Extinction rate of a population with one-way infection and coalescence

Each site of an infinite chain is empty (0) or holds a particle (1). Strings of adjacent sites change as follows:
1 → 0 at rate 1
10 → 11 at rate 2
11 → 10 and 11 → 01 at rate 0.75 each
Bound the gap α above the empty state: the supremum of the rates at which the mean particle number decays exponentially from every finite start.

Bounds are rounded outwards (lower ones down, upper ones up). The percentage width comes from the printed bounds.

Let [w] count the occurrences of a pattern w, with * for any site, and let a prime denote the expected rate of change. Empty sites can be eliminated, as in [10] = [1] − [11]. Then
[1]′ = [1] − 3.5[11]
[11]′ = 2[1] − 5.5[11] + 2[1*1] − 3.5[111]
[1*1]′ = 2[11] − 2[1*1] − 3.5[111] + 2[1**1] − 0.75[1*11] − 2.75[11*1]
[111]′ = 2[11] + 2[1*1] − 10[111] + 2[1*11] − 3.5[1111]

Lower bounds. These equations need not close. It is enough to find a combination F, at least a multiple of the particle number, with F′ ≤ −γF in every finite configuration; then α ≥ γ.
- F = [1] has F′ = [1] − 3.5[11]. On the configurations 1, 11, 101, 111, 1001, 1011, 1101, 1111, −F′/F is −1.00, 0.75, −1.00, 1.33, −1.00, 0.17, 0.17, 1.63. In general −F′ + F = 3.5[11] ≥ 0, which does not show decay.
- F = 2[1] − [11] = [1] + [01] has F′ = −1.5[11] − 2[1*1] + 3.5[111]. On the configurations 1, 11, 101, 111, 1001, 1011, 1101, 1111, −F′/F is 0, 0.50, 0.50, 0.38, 0, 0.70, 0.70, 0.30. In general −F′ = 1.5[011] + 2[101] ≥ 0, which does not show decay.
- F = 100[1] − 65[11] − 20[1*1] + 26[111] = 41[1] + 33[01] + 20[001] + 6[010] has F′ = −30[1] + 19.5[11] − 38[1*1] + 37.5[111] − 40[1**1] + 67[1*11] + 55[11*1] − 91[1111]. On the configurations 1, 11, 101, 111, 1001, 1011, 1101, 1111, −F′/F is 0.30, 0.30, 0.54, 0.29, 0.50, 0.38, 0.43, 0.33. In general −F′ − 0.29F = 0.46[01] + 0.54[010] + 1.8[101] + 15[0101] + 0.89[0110] + 40[1001] + 27[1010] + 8.11[1111] ≥ 0, so α ≥ 0.29.

Upper bounds. Ending the process once its particles span more than 3 sites only speeds the decay. The shapes 1, 11, 101, 111 then have the generator G = [[−3,2,0,0], [3.5,−5.5,0,2], [2,0,−6,2], [0,3.5,2.5,−8]]. The vector f = (28, 30, 19, 21) has −Gf = (24, 25, 16, 15.5) ≤ 0.858f, so α ≤ 0.858. Widths 2, 4, 6, 9, 12 with f optimized give 1.33, 0.632, 0.462, 0.387, 0.3660 (the last in 4 s).

An F with F′ ≥ −γF likewise gives α ≤ γ. Linear programs over the patterns up to each length, verified in integers, give:
length | α ≥ | α ≤ | seconds
1 | fails (≈ −1.0) | 2.50 | 0.2
2 | none | 1.04 | 0.2
3 | 0.299 | 0.642 | 0.2
4 | 0.344 | 0.494 | 0.2
5 | 0.353 | 0.432 | 0.3
6 | 0.3563 | 0.402 | 0.4
8 | 0.3575 | 0.375 | 5

So 0.3575 ≤ α ≤ 0.3660, a width of 2.3% of the upper bound. Of the lengths tried, 3 is the first to prove exponential extinction.